A static Holstein distortion of the Hubbard model on a branched chain with six sites per cell at n = 1/2

Spin-½ electrons move on an infinite one-dimensional lattice with sites A, B, C, D, E and F in each cell. Each cell's bonds, with the far end's cell offset in brackets, are of two types:
  α: A–C, B–C, D–F, E–F
  β: C–F, F–C(1)
Coordination numbers are 1 for A, B, D and E, and 4 for C and F.

  H = −Σ_bonds t T_ij + Σ_sites U d_i,

with T_ij = Σ_σ (c†_iσ c_jσ + h.c.), n_i = n_i↑ + n_i↓ and d_i = n_i↑ n_i↓. Here t = 1 and U = 4. There are n = 1/2 electrons per site, or 3 per cell, and e is the ground-state energy per site. A static distortion adds u n_i to H on A and B, and subtracts it on D and E, at an elastic cost Ku² per site, with |u| ≤ 4. For which K does the minimum of Φ = e(u) + Ku² provably lie at u ≠ 0, and where?

Bounds on e, Φ and |u| are rounded outwards (lower ones down, upper ones up), and the limits on K down. Gaps come from the printed numbers.

Lower bounds come from Anderson's argument. In a symmetry-averaged state equivalent terms have equal means, so one cell of H − μ Σ n_i has the same mean as any cluster operator h with the same total coefficient for each type of term. That mean is at least the lowest level of h over all particle numbers. The equivalent sites are A ~ B ~ D ~ E and C ~ F. At u ≠ 0 only the symmetries that keep the distortion count, so some types split. The coefficients are optimized on the sites A0 C0 D0 F0, and then on C0 D0 E0 F0 A1 B1 C1 F1, there with T_ij and S_i·S_j allowed on further pairs (S_i the spin at i), in 4 s a point. Sites are named by position, so B1 is site B of cell 1. Upper bounds are from matrix-product states of bond dimension up to 56. The gap between the two is given relative to the energy 0.7245 that the undistorted trial state gains over uncorrelated sites, filled at random so as to minimize just the on-site terms. At u = 0 these have energy 0.

At u = 0, with sites numbered from 1 as listed, the coefficients on four sites, at μ = −0.19, round to
  h = −4(T_12 + T_34)/2 − 2 T_24 + 16(d_1 + d_3)/2 + 8(d_2 + d_4)/2 + 0.76(n_1 + n_3)/2 + 0.38(n_2 + n_4)/2.
With 0, 1, 2, … electrons the lowest levels are about 0.00, −3.00, −5.088, −5.092, −3.92, 0.87, 7.60, 16.71, 26.28. The proved minimum gives e ≥ [−5.0923 − 0.19 × 3]/6 ≥ −0.9438. A separate certificate, not shown, has less rounded coefficients, and its own minimum over all particle numbers gives −0.9432.

At u = 2, the coefficients on four sites, at μ = −0.3, round to
  h = −2 T_12 − 2 T_24 − 2 T_34 + 8 d_1 + 4 d_2 + 8 d_3 + 4 d_4 + 4.6 n_1 − 3.4 n_3 + 0.3 n_2 + 0.3 n_4.
The levels are about 0.00, −4.45, −6.902, −6.905, −4.68, 0.25, 6.49, 14.52, 27.60. The proved minimum gives e ≥ [−6.9046 − 0.3 × 3]/6 ≥ −1.3008. A separate certificate with less rounded coefficients gives −1.3004.

The table's other lower bounds, including all those on 8 sites, come from separate certificates that are not shown. Unless stated otherwise, what follows uses the better lower bound in each row.
u | lower bound, 4 sites | lower bound, 8 sites | upper bound | gap
0 | −0.9432 | −0.7390 | −0.7245 | 2.0%
0.25 | −0.9507 | −0.7451 | – | –
0.5 | −0.9726 | −0.7657 | −0.7514 | 2.0%
1 | −1.0520 | −0.8553 | −0.8340 | 2.9%
1.5 | −1.1652 | −0.9790 | −0.9556 | 3.2%
2 | −1.3004 | −1.1229 | −1.1055 | 2.4%
2.5 | −1.4507 | −1.2785 | −1.2630 | 2.1%
3 | −1.6106 | −1.4409 | −1.4276 | 1.8%
4 | −1.9369 | −1.7857 | – | –

The lattice distorts if some trial state has Φ below the lower bound at u = 0:
  u = 0.5: (−0.7390 + 0.7514)/0.5² proves it for K < 0.049
  u = 1: (−0.7390 + 0.8340)/1² proves it for K < 0.095
  u = 1.5: (−0.7390 + 0.9556)/1.5² proves it for K < 0.096
  u = 2: (−0.7390 + 1.1055)/2² proves it for K < 0.091
  u = 2.5: (−0.7390 + 1.2630)/2.5² proves it for K < 0.083
  u = 3: (−0.7390 + 1.4276)/3² proves it for K < 0.076
So u ≠ 0 for every K < 0.096. The bound from four sites would reach K < 0.053. If the trial energy at u = 0 were exact, the limit would be 0.109.

A symmetry reverses u, and e is concave in u since H is linear in it. So between grid points e lies above the chords of the lower bounds. At K = 0.077 the best trial state has Φ ≤ −1.1055 + 0.077 × 2² ≤ −0.7975.
range of u | slope of the chord | Φ is at least | verdict
0 to 0.25 | −0.0244 | −0.7410 | excluded
0.25 to 0.5 | −0.0824 | −0.7465 | excluded
0.5 to 1 | −0.1792 | −0.7783 | excluded
1 to 1.5 | −0.2474 | −0.8058 | possible
1.5 to 2 | −0.2878 | −0.8163 | possible
2 to 2.5 | −0.3112 | −0.8150 | possible
2.5 to 3 | −0.3248 | −0.7973 | excluded
3 to 4 | −0.3448 | −0.7479 | excluded
Solving for the crossings, and rounding outwards, leaves 1.26 ≤ |u| ≤ 2.5.

At K = 0.053, u = 3 gives Φ ≤ −0.9506, which leaves 2.55 ≤ |u| ≤ 3.82. At K = 0.2, u = 0 gives Φ ≤ −0.7245, which leaves |u| ≤ 0.42. At K = 0.5, u = 0 gives Φ ≤ −0.7245, which leaves |u| ≤ 0.2.